Delsarte–Yudin bounds for 49 particles on the sphere S² with the double-Gaussian potential exp(−0.6r²) − 0.5 exp(−1.8r²)

N = 49 classical particles lie on the unit sphere in ℝ³, and r is the chord between two. The energy E sums exp(−0.6r²) − 0.5 exp(−1.8r²) over all 1176 pairs, and E₀ is its minimum. Particles may coincide.

Bounds, including those on the energy's second difference in N, are rounded outwards (lower ones down, upper ones up). Gaps and the slack on the trial come from the printed bounds, and shares of the slack are rounded so that they add up.

Write exp(−0.6r²) − 0.5 exp(−1.8r²) as f(t), with t = x·y = 1 − r²/2. The zonal polynomials of S² are P₁ = t, P₂ = (3t² − 1)/2, P₃ = (5t³ − 3t)/2, P₄ = (35t⁴ − 30t² + 3)/8, P₅ = (63t⁵ − 70t³ + 15t)/8, … By the addition theorem, each structure factor S_k = 1 + (2/49) Σ_pairs P_k(t) is a sum of squares. For h = Σ c_k P_k,
E = 1200.5 c₀ − 24.5 h(1) + Σ_pairs (f − h) + 24.5 Σ_(k≥1) c_k S_k,
so E₀ ≥ 1200.5 c₀ − 24.5 h(1) if h ≤ f and c₁, c₂, … ≥ 0. Numerically f = 0.309 + 0.266 P₁ + 0.0223 P₂ − 0.0462 P₃ − 0.0321 P₄ − 0.0133 P₅ − 0.00427 P₆ + … The negative P₃ term rules out h = f.

Linear programs find h, and interval arithmetic proves h ≤ f. The dual optimum (uncertified) gives a particle w partners at each contact point t, and its first negative S_k shows the least degree worth trying next.
degree | t (w) with w ≥ 0.01 | f(t) | lower bound | next S_k ≤ −0.002 (k ≤ 30) | seconds
1 | −0.337 (36.7), 1 (11.3) | 0.197, 0.5 | 315.8889 | – | 0.02

The best of 300 descents puts the particles on 4 sites, to within r = 0.02: 1 site holding 13 and 3 sites holding 12. Pairs of sites lie at t = −0.349 (×3), −0.317 (×3). Its S_k start 0.0037, 0.051, 27, 13, 0.085, 19. Its verified energy gives 315.8889 ≤ E₀ ≤ 315.9382. Random positions average 363.94, so the correlation energy (the amount that the upper bound saves) is 48.00. Relative to the correlation energy, the gap is 0.10% at degree 1.

A short certificate is exactly
h = 0.273333 + 0.22666 P₁,
with h ≤ f proved on 9 subintervals. It has h(1) = 0.499993 against f(1) = 0.5, so E₀ ≥ 315.8864. Its slack on the trial is 0.0518. From unrounded values, S₁ supplies 40.2% of that. The table shares out the rest, assigning the trial's pairs to the nearest local minimum of f − h.
t | P₁ | f | h | pairs | share of slack
−0.337 | −0.337 | 0.196949 | 0.196949 | 900 | 56.1%
1 | 1 | 0.500000 | 0.499993 | 276 | 3.7%

The same h gives E₀ ≥ 0.1366665N² − 0.2499965N for every N.
N | lower | trial's sites × occupancy | upper
47 | 290.1464 | 3×12 + 1×11 | 290.1943
48 | 302.879 | 1×13 + 2×12 + 1×11 | 303.007
49 | 315.8864 | 1×13 + 3×12 | 315.9382
50 | 329.1664 | 2×13 + 2×12 | 329.2320
51 | 342.7197 | 3×13 + 1×12 | 342.7683
With the best bounds for 49, this puts E₀(50) − 2E₀(49) + E₀(48) between 0.16 and 0.47.

Must particles come close? If all pairs have r ≥ r₀, h ≤ f is only needed there, and degree 30 gives E ≥ 315.9348 for r₀ = 0.02 and E ≥ 316.175 for r₀ = 0.05. The last exceeds the upper bound, so every ground state has a pair with r < 0.05.